Temple's bound with a proved gap for a 16-site piece of the square lattice in the Hubbard model

The sites, with one orbital each, lie on a square grid:

 1   2   3   4
         5   6   7   8   9
        10  11  12  13  14
                15  16

The 21 nearest-neighbour bonds are 1–2–3–4, 5–6–7–8–9, 10–11–12–13–14, 15–16, 3–5, 4–6, 5–10, 6–11, 7–12, 8–13, 9–14, 12–15 and 13–16. The Hamiltonian is H = −t Σ hᵢⱼ + U Σ nᵢ↑nᵢ↓, where hᵢⱼ = Σσ (c†ᵢσ cⱼσ + h.c.) hops along a bond. Here t = 1 and U = 4, so energies are in units of t.

With four electrons and total spin 1, this finite lattice model has 7,140 multiplets, with energies E₀ ≤ E₁ ≤ …. We bound E₀ from both sides, using only products of the Hamiltonian with vectors.

Bounds are rounded outwards: lower ones (including Temple's ρ) down, and upper ones (the mean energies) up. Differences and percentages come from the printed numbers.

Temple's inequality says that a state with mean energy m and variance σ² gives E₀ ≥ m − σ²/(ρ − m), provided that m < ρ ≤ E₁. It follows from ⟨(H − E₀)(H − ρ)⟩ ≥ 0. A Ritz value for E₁ is an upper bound, so it can't serve as ρ. But the repulsion is positive, so no level Eⱼ falls as U grows, and at U = 0 all are known. The one-electron levels are ±2.9894, ±2.3962, ±1.6268, ±1.3894, ±1, ±0.8112, ±0.2949 and 0 (twice). Listing their occupations from the lowest up, the free triplets begin:

level | occupations | energy
E₀ | 211 | −10.0018
E₁ | 2101 | −9.7644
E₂ | 121 | −9.4086
E₃ | 21001 | −9.3750
E₄ | 210001 | −9.1862
E₅ | 1201 | −9.1712

The free E₁ gives ρ = −9.765, but at U = 4 the best trial state has m = −9.479474, which is above it. So start from E₃ ≥ −9.376 and raise U in steps, with the start and the steps planned from the numerical low spectrum up to the final U. Eⱼ ≥ x means that at most j levels lie below x, so finding i of them in a window under x leaves at most j − i below the window, there and at all larger U. Residuals verify each value to 10⁻⁴ (0.08 s in all, without the planning).

U | known | eigenvalues found below that | conclusion
0.1 | E₃ ≥ −9.376 | −9.3872 | E₂ ≥ −9.388
2.4 | E₂ ≥ −9.388 | −9.3963 | E₁ ≥ −9.397

So ρ = −9.397 is valid at U = 4, whereas such a chain from E₂ is estimated to end near −9.42. The trial states are Lanczos vectors grown from the free ground triplet, which has Σ⟨nᵢ↑nᵢ↓⟩ = 0.00003 + 0.001 + 0.008 + 4×0.004 + 0.012 + 2×0.034 + 2×0.017 + 0.025 + 0.046 + 0.005 + 0.003 ≈ 0.218, and so m ≈ −10.0018 + 4×0.218. The tridiagonal matrix begins with −9.13, −0.15, −2.30, −2.38, −1.90 on its diagonal and 1.65, 2.71, 3.14, 3.58 beside it. Lehmann's bound is Temple's for the vector of the same Krylov space that makes it highest. Widths are shares of the 0.350 that m gains in all.

Lanczos steps | m ≥ E₀ | σ² | ρ − m | Temple | width | Lehmann | width
0 | −9.129 | 2.73 | −0.268 | no bound | – | no bound | –
1 | −9.4239 | 0.226 | 0.0269 | −17.9 | 2422% | −17.5 | 2307%
2 | −9.459 | 0.0538 | 0.062 | −10.33 | 249% | −10.17 | 203%
3 | −9.468 | 0.0221 | 0.071 | −9.78 | 89% | −9.68 | 61%
4 | −9.4730 | 0.0123 | 0.0760 | −9.64 | 48% | −9.562 | 25%
6 | −9.476 | 0.00467 | 0.079 | −9.536 | 17% | −9.503 | 7.7%
8 | −9.47823 | 0.00177 | 0.08123 | −9.501 | 6.5% | −9.4867 | 2.4%
10 | −9.4786 | 0.000946 | 0.0816 | −9.491 | 3.5% | −9.4823 | 1.1%
12 | −9.4790 | 0.000864 | 0.0820 | −9.490 | 3.1% | −9.4811 | 0.60%
15 | −9.47936 | 0.000327 | 0.08236 | −9.4834 | 1.2% | −9.48018 | 0.23%
20 | −9.479474 | 0.000013 | 0.082474 | −9.47964 | 0.047% | −9.479551 | 0.022%

Taking E₀ ≈ −9.479474, after four steps the upper bound is off by 0.0065 and Temple's by 0.16. The inequality allows the admixed states to sit at ρ, 0.0825 above E₀, while their typical excitation energy σ²/(m − E₀) is 0.0123/0.0065 ≈ 1.9. The numerical E₁ ≈ −9.258 in place of ρ would narrow Temple's last bracket by a factor of 2.69. Temple's last bound is −9.47964, and Lehmann's best gives −9.479551 ≤ E₀ ≤ −9.479474. This triplet is nondegenerate, with the next at least 0.082474 higher.